Raising a lower bound with cutting planes, one fixed square at a time: 6 electrons in 5 orbitals of sulfine

Sulfine (CH₂OS, SMILES C=S=O). Bond lengths in Å: C–S 1.63; S–O 1.46. We keep 6 electrons in 5 localized RHF/def2-SVP orbitals, and freeze the other 26. Filled in the mean field: 1 = σ(C–S), 2 = p(O), 3 = π(C–S). Empty: 4 = π*(C–S–O), 5 = σ*(C–S).

Let a_p and b_p remove an up and a down electron from orbital p, and E_pq = a_p†a_q + b_p†b_q. Then H = Σ h_pq E_pq + ½ Σ (pq|rs) (E_pq E_rs − δ_qr E_ps) is defined by these rounded integrals, with h_pq = h_qp and (pq|rs) = (qp|rs) = (rs|pq). Any others are set to zero. That can drop small repulsion integrals, apart from their mean field, which we add to h. With that and the rounding, this H is only a model of the active space. Energies are in millihartree.
h11 = −3055, h22 = −2225, h33 = −2289, h44 = −2020, h55 = −1975, h15 = 1, h23 = −101, h24 = 17, h34 = 35
(11|11) = 700, (11|22) = 288, (11|33) = 469, (11|44) = 429, (11|55) = 562, (22|22) = 640, (22|33) = 273, (22|44) = 336, (22|55) = 312, (33|33) = 414, (33|44) = 393, (33|55) = 422, (44|44) = 409, (44|55) = 416, (55|55) = 513
(12|12) = 2, (13|13) = 56, (14|14) = 16, (15|15) = 118, (23|23) = 17, (24|24) = 75, (25|25) = 5, (34|34) = 109, (35|35) = 24, (45|45) = 27
(11|15) = 39, (11|23) = −17, (11|24) = −52, (11|34) = 28, (22|15) = −33, (22|23) = 33, (22|24) = 136, (22|34) = −40, (33|15) = 11, (33|23) = −7, (33|24) = −46, (33|34) = 7, (44|15) = 26, (44|23) = −7, (44|24) = −22, (44|34) = 23, (55|15) = 34, (55|23) = −8, (55|24) = −37, (55|34) = 18
(12|13) = −6, (12|14) = −5, (12|35) = −5, (12|45) = −4, (13|14) = 6, (13|25) = −9, (13|35) = −4, (13|45) = 34, (14|25) = −3, (14|35) = 19, (14|45) = 6, (15|23) = −30, (15|24) = −19, (15|34) = 86, (23|24) = 11, (23|34) = −38, (24|34) = −20, (25|45) = −7

E₀ is the lowest energy of this finite-basis H for 6 electrons with total spin 0. ⟨H⟩ is linear in the moments γ_pq = ⟨E_pq⟩ and Γ(pq|rs) = ⟨E_pq E_rs⟩ − δ_qr γ_ps, the spin-free one- and two-electron reduced density matrices (RDMs). As H is real, we can take the state to be real, with γ_pq = γ_qp and Γ(pq|rs) = Γ(rs|pq) = Γ(qp|sr). Minimizing ⟨H⟩ over all values of the moments that meet a chosen set of necessary conditions is a semidefinite program, and gives a lower bound (the variational 2-RDM method, or bootstrap).

Our operators are the excitations E_pq, the triplet excitations M_pq = √6 b_p†a_q, the singlet pairs S_pq = b_q a_p + b_p a_q, the triplet pairs T_pq = √6 a_q a_p, the hole pairs S† and T†, and c_p = √2 a_p and c†. The square roots only clear fractions. Averaging a state over all directions of its spin leaves γ and Γ unchanged, so we always do so, for trial states too. Then γ and Γ determine the averages of our operators' products. Normal ordering gives
⟨M_pq†M_rs⟩ = 3δ_pr γ_qs − Γ(qp|rs) − 2Γ(qs|rp)
⟨T_pq†T_rs⟩ = Γ(pr|qs) − Γ(ps|qr)
For holes, add 2δ_pq w_rs + 2δ_rs w_pq − δ_ps w_rq − δ_rq w_ps to each Γ(pq|rs), where w = δ − γ.

The N-representability conditions that we impose are:
- Sum rules, two for the number of electrons and one for the total spin: Σ γ_pp = 6, Σ_r Γ(pq|rr) = 5γ_pq and Σ_r Γ(pr|rq) = −γ_pq.
- Box bounds: 0 ≤ γ_pp ≤ 2, 0 ≤ Γ(pp|qq) ≤ 4, and any other γ is within ±1 and Γ within ±2.
- ⟨A†A⟩ ≥ 0 for each single operator A above.
- The square O†O has ⟨O†O⟩ ≥ 0 for every real combination O of the operators in a chosen basis, so that their moment matrix ⟨A†B⟩ is positive semidefinite. It has a block for each type of operator, and the constant 1 counts as type E. Complete blocks give the P (S, T), Q (S†, T†) and G (E, M) conditions.

This H is small enough to diagonalize, so we do that first. To make a trial state, we take the main kets of the exact lowest state, and optimize and round their amplitudes. This trial state, which we don't normalize, gives an upper bound. In its kets, pq creates the singlet pair a_p†b_q† + a_q†b_p†, and pp creates a_p†b_p†.
ψ = 500|11 22 33⟩ − 88|11 22 44⟩ − 48|11 33 44⟩ − 39|11 23 44⟩ − 28|22 33 55⟩ − 15|15 22 34⟩ − 13|11 24 33⟩ + 11|13 22 45⟩ − 9|11 22 55⟩ + 8|22 44 55⟩ − 4|12 33 45⟩ + 3|15 24 33⟩ + 3|23 44 55⟩ + 3|33 44 55⟩ − 2|15 23 44⟩
Its energy is U ≈ −9464.780, and its correlation energy, counted from its first ket, is 51. The orbitals hold 1.99, 1.97, 1.92, 0.11 and 0.02 electrons, each rounded separately. By the gap we mean U minus the lower bound, and by a gain or loss a rise or fall of the lower bound. We also solve with complete blocks beforehand, and use that bound and E₀ to judge our progress and decide when to stop.

We start with these operators in the basis:
Complete blocks: E, S, S†
The bound is then −9468.07.

Instead of enlarging the basis, we now add cutting planes: single conditions ⟨O†O⟩ ≥ 0, in which O has up to 4 terms with fixed coefficients. The most violated cut on a few operators is the lowest eigenvector of their moment matrix at the minimizer. We also try 1 − θ times that matrix plus θ times the trial state's, which favours an O that nearly annihilates ψ. The eigenvectors are scaled and rounded to integers.

If the square averages to −v at the minimizer and to s in ψ, then moving the minimizer a fraction v/(v + s) of the way to ψ satisfies the cut. So its gain has the ceiling gap × v/(v + s). At each step we search all the operators, in the basis or not, for small sets that give a violated cut, and shortlist up to ten by cheap estimates that use ψ. We make their cuts for θ = 0, 0.5, 0.8 and 0.95, and discard any that the minimizer satisfies. We try the rest by solving again, and keep the best. Those that we show or work through are picked afterwards: the winner, and a random sample that favours cuts from the same set. Choices are made before rounding, and ties or very near ties are broken arbitrarily. Gains, losses and computed bounds follow from the rounded gaps, so a very small gain or loss shows as zero. Moments, matrix entries, weights and other diagnostics are each rounded from unrounded values, so they can disagree in the last digits, or show as zero when small. Numbers are computed in floating point unless they are called proved. Proved bounds are rounded outwards, and the windows between them come from the printed numbers, as do percentages. By the minimizer we mean the optimal moments, taken near their analytic centre if they aren't unique.

The dual solution is a certificate: it writes ⟨H⟩ as the bound plus nonnegative terms, such as weighted squares. A term's slack is its value in ψ, so the slacks add up to the gap and show where the bound, or ψ, falls short. In a tight certificate, an operator's square can therefore have a large weight only if the operator nearly annihilates ψ. A certificate's split into squares isn't unique, so squares that we quote in different places can come from different splits.

Step 1. The gap is 3.29. We try 13 cuts, and show 5.
The minimizer has Γ(13|54) = −0.009 (−0.002 in ψ; coefficient 68 in ⟨H⟩, counting every term with this moment) and γ55 = 0.0187 (0.0155 in ψ). For A = T15† and B = T34†,
⟨A†A⟩ = 6 − 3γ11 − 3γ55 + Γ(11|55) − Γ(15|51) = 0
⟨A†B⟩ = Γ(13|54) − Γ(14|53) = −0.0095, ⟨B†B⟩ = 6 − 3γ33 − 3γ44 + Γ(33|44) − Γ(34|43) = 0.002
In ψ, these entries are 0.0031; −0.0022, 0.0045.
θ | O | ⟨O†O⟩ | in ψ | ceiling | gain
0 | A + B | −0.017 | 0.0032 | 2.77 | 0.35
0.8 | 8 M45 + 2 M13 + 2 M31 + M54 | −0.30 | 1.1 | 0.71 | 0.02
0.8 | 32 M15 − 2 M51 + M34 − M43 | −4.1 | 1.1 | 2.59 | 0.13
0.8 | 16 M24 + 7 M34 − M42 | −1.7 | 0.09 | 3.1 | 0.11
0.5 | 39 M24 − 4 M42 + 3 M43 | −9.4 | 1.6 | 2.81 | 0.08
We keep the square of T15† + T34†. Since T34† puts an electron into the nearly full π(C–S), it nearly annihilates ψ, and its square averages to only 0.0045 there.

Step 2. The gap is 2.937. We try 14 cuts, and show 5.
Slack in each block or other part of the certificate, leaving out any that rounds to zero: single operators 0.16, E 1.29, S 0.10, S† 1.26, cuts 0.13.
Terms with most slack, taking at most one from each block: the square of S14† − 0.26 S25† − 0.22 S35† − 0.06 S12† + … with weight 133 has 0.8; the square of E15 + 0.9 E34 − 0.3 E22 + 0.68 + … with weight 158 has 0.5.
The minimizer has Γ(24|33) = −0.098 (−0.089 in ψ; coefficient −92 in ⟨H⟩) and γ55 = 0.0182 (0.0155 in ψ). For A = T15†, B = T23† and C = T34†,
⟨A†A⟩ = 6 − 3γ11 − 3γ55 + Γ(11|55) − Γ(15|51) = 0
⟨A†B⟩ = Γ(12|53) − Γ(13|52) = 0.0024, ⟨B†B⟩ = 6 − 3γ22 − 3γ33 + Γ(22|33) − Γ(23|32) = 0
⟨A†C⟩ = Γ(13|54) − Γ(14|53) = −0.0020, ⟨B†C⟩ = 3γ24 + Γ(23|34) − Γ(24|33) = 0.0014, ⟨C†C⟩ = 6 − 3γ33 − 3γ44 + Γ(33|44) − Γ(34|43) = 0.004
In ψ, these entries are 0.0031; 0, 0; −0.00223, 0, 0.0045.
θ | O | ⟨O†O⟩ | in ψ | ceiling | gain
0 | 2A − 2B + C | −0.029 | 0.0080 | 2.30 | 0.037
0.8 | 5B − 2A − C | −0.066 | 0.0080 | 2.62 | 0.031
0.95 | 14B − A − C | −0.11 | 0.003 | 2.86 | 0.017
0.5 | 14 M15 + 3 M34 − M43 − M51 | −2.0 | 1.0 | 1.96 | 0.265
0.8 | 16 M24 + 7 M34 − M42 | −1.7 | 0.09 | 2.79 | 0.108
We keep the square of 14 M15 + 3 M34 − M43 − M51. To see why M15 and M51 go together, note that M15|22 33 55⟩ = −M51|11 22 33⟩. These kets have amplitudes −28 and 500 in ψ, so they cancel in M15 − 0.056 M51. Its square averages to 0.0034 in ψ, against 0.023 for M15 alone.

Step 3. The gap is 2.672. We try 14 cuts, and show 5.
The minimizer has Γ(24|24) = −0.195 (−0.181 in ψ; coefficient 75 in ⟨H⟩) and Γ(22|44) = 0.161 (0.157 in ψ). For A = M24, B = M42, C = M43 and D = M51,
⟨A†A⟩ = 3γ44 − 2Γ(22|44) − Γ(24|42) = 0.0852
⟨A†B⟩ = −3Γ(24|24) = 0.586, ⟨B†B⟩ = 3γ22 − 2Γ(22|44) − Γ(24|42) = 5.66
⟨A†C⟩ = −3Γ(24|34) = −0.432, ⟨B†C⟩ = 3γ23 − 2Γ(23|44) − Γ(24|43) = 0.01, ⟨C†C⟩ = 3γ33 − 2Γ(33|44) − Γ(34|43) = 5.65
⟨A†D⟩ = −2Γ(14|25) − Γ(15|24) = −0.12, ⟨B†D⟩ = −2Γ(12|45) − Γ(15|42) = −0.02, ⟨C†D⟩ = −2Γ(13|45) − Γ(15|43) = 0.04, ⟨D†D⟩ = 3γ11 − 2Γ(11|55) − Γ(15|51) = 5.93
In ψ, these entries are 0.08703; 0.542, 5.67; −0.4408, 0.005, 5.652; −0.046, −0.016, 0.03, 5.93.
θ | O | ⟨O†O⟩ | in ψ | ceiling | gain
0 | 37A − 4B + 3C + D | −14 | 5.2 | 1.95 | 0.135
0.5 | 40A − 4B + 3C + D | −17 | 4.0 | 2.16 | 0.154
0.8 | 40A − 4B + 3C | −14 | 1.5 | 2.41 | 0.114
0.5 | 38 M24 − 4 M42 + 3 M43 | −12 | 1.9 | 2.31 | 0.110
0.8 | 40 M35 + 13 M25 − 2 M41 − M53 | −10 | 2.0 | 2.23 | 0.031
We keep the square of 40 M24 − 4 M42 + 3 M43 + M51. Note that M24|11 23 44⟩ = M43|11 22 33⟩. These kets have amplitudes −39 and 500 in ψ, so they cancel in M24 + 0.078 M43. Its square averages to 0.053 in ψ, against 0.087 for M24 alone.

Step 4. The gap is 2.518. We try 13 cuts, and show 6.
The minimizer has γ55 = 0.0179 (0.0155 in ψ) and γ44 = 0.113 (0.108 in ψ). For A = T15† and B = T34†,
⟨A†A⟩ = 6 − 3γ11 − 3γ55 + Γ(11|55) − Γ(15|51) = 0
⟨A†B⟩ = Γ(13|54) − Γ(14|53) = −0.0033, ⟨B†B⟩ = 6 − 3γ33 − 3γ44 + Γ(33|44) − Γ(34|43) = 0.0066
In ψ, these entries are 0.0031; −0.00223, 0.0045.
θ | O | ⟨O†O⟩ | in ψ | ceiling | gain
0 | 2A + B | −0.0066 | 0.0080 | 1.14 | 0.142
0.95 | 3A + 2B | −0.013 | 0.019 | 1.02 | 0.096
0 | 40 M15 − 2 M51 + M42 − M43 | −0.33 | 3.6 | 0.211 | 0.000
0.95 | 27 T23† − T15† | −0.084 | 0.0031 | 2.43 | 0.003
0.5 | 2 T15† − 2 T23† + T34† | −0.020 | 0.0080 | 1.80 | 0.015
0.8 | 4 T24† + T34† | −0.0091 | 0.0024 | 1.99 | 0.009
We keep the square of 2 T15† + T34†. Since T15† puts an electron into the nearly full σ(C–S), it nearly annihilates ψ, and its square averages to only 0.0031 there.

Step 5. The gap is 2.376. We try 13 cuts, and show 7.
The minimizer has Γ(24|33) = −0.103 (−0.089 in ψ; coefficient −92 in ⟨H⟩) and Γ(23|34) = 0.056 (0.045 in ψ; coefficient −76 in ⟨H⟩). For A = T15†, B = T23†, C = T24† and D = T34†,
⟨A†A⟩ = 6 − 3γ11 − 3γ55 + Γ(11|55) − Γ(15|51) = 0
⟨A†B⟩ = Γ(12|53) − Γ(13|52) = 0.0015, ⟨B†B⟩ = 6 − 3γ22 − 3γ33 + Γ(22|33) − Γ(23|32) = 0
⟨A†C⟩ = Γ(12|54) − Γ(14|52) = −0.0001, ⟨B†C⟩ = −3γ34 + Γ(22|34) − Γ(23|42) = 0.0008, ⟨C†C⟩ = 6 − 3γ22 − 3γ44 + Γ(22|44) − Γ(24|42) = 0
⟨A†D⟩ = Γ(13|54) − Γ(14|53) = −0.0013, ⟨B†D⟩ = 3γ24 + Γ(23|34) − Γ(24|33) = 0.0003, ⟨C†D⟩ = −3γ23 + Γ(23|44) − Γ(24|43) = −0.0015, ⟨D†D⟩ = 6 − 3γ33 − 3γ44 + Γ(33|44) − Γ(34|43) = 0.005
In ψ, these entries are 0.00308; 0, 0; 0, 0, 0.00036; −0.00223, 0, −0.00099, 0.00455.
θ | O | ⟨O†O⟩ | in ψ | ceiling | gain
0 | 2A − 2B + C + D | −0.020 | 0.0063 | 1.81 | 0.020
0.5 | 2B − 2C − A − D | −0.018 | 0.0007 | 2.29 | 0.028
0.95 | 8B − 8C − 3D − 2A | −0.21 | 0.002 | 2.35 | 0.031
0 | 40 M15 − 3 M51 + M42 − M43 | −0.81 | 6.2 | 0.275 | 0.002
0 | T15† − T23† | −0.0030 | 0.0031 | 1.17 | 0.008
0 | 4 T15† + T34† | −0.0052 | 0.036 | 0.30 | 0.010
0.5 | T23† − T24† | −0.0016 | 0.00036 | 1.94 | 0.008
We keep the square of 8 T23† − 8 T24† − 3 T34† − 2 T15†.

With 5 cuts, the bound is −9467.125 and the gap is 2.345. We stop here, because our limited search finds no candidate that gains much, though a wider one might. These are the cuts' weights in the final certificate, and what each is now worth:
step | gain when added | weight now | loss if removed now
1 | 0.35 | 0 | 0.000
2 | 0.265 | 0.28 | 0.402
3 | 0.154 | 0.018 | 0.148
4 | 0.142 | 26 | 0.139
5 | 0.031 | 0.28 | 0.031
Putting the cuts' terms into the basis instead (10 more operators), so that the solver can choose the coefficients, leaves a gap of 1.917.

For comparison, we can always take the most violated cut that we find, with θ = 0. To offset the factors √6, we divide the violations in blocks M, T and T† by 3 before comparing them. That gives these cuts and gaps: 25 M15 + 11 M34 − 3 M43 − 2 M51 → 3.12; 27 M24 − 3 M42 + 2 M43 → 3.01; T15† + T34† → 2.681; 40 M15 − 3 M51 + M42 − M43 → 2.645; 2 T15† − 2 T23† + T34† → 2.625. After as many cuts, the search above had 2.345.

Completing every block, which gives all of P, Q and G, would leave a gap of 1.627. Adding the T1 and T2 conditions as well, ⟨O†O + OO†⟩ ≥ 0 for every cubic O, would leave 0.176.

The sum-of-squares certificate for the conditions that we chose, rounded to rational numbers and verified in exact arithmetic, proves E₀ ≥ −9467.125.

With the trial state, we have proved −9467.125 ≤ E₀ ≤ −9464.780, a window of 2.345, or 4.6% of ψ's correlation energy. Our earlier diagonalization gave E₀ ≈ −9464.937, so the lower bound is off by 2.188 and the upper by 0.157.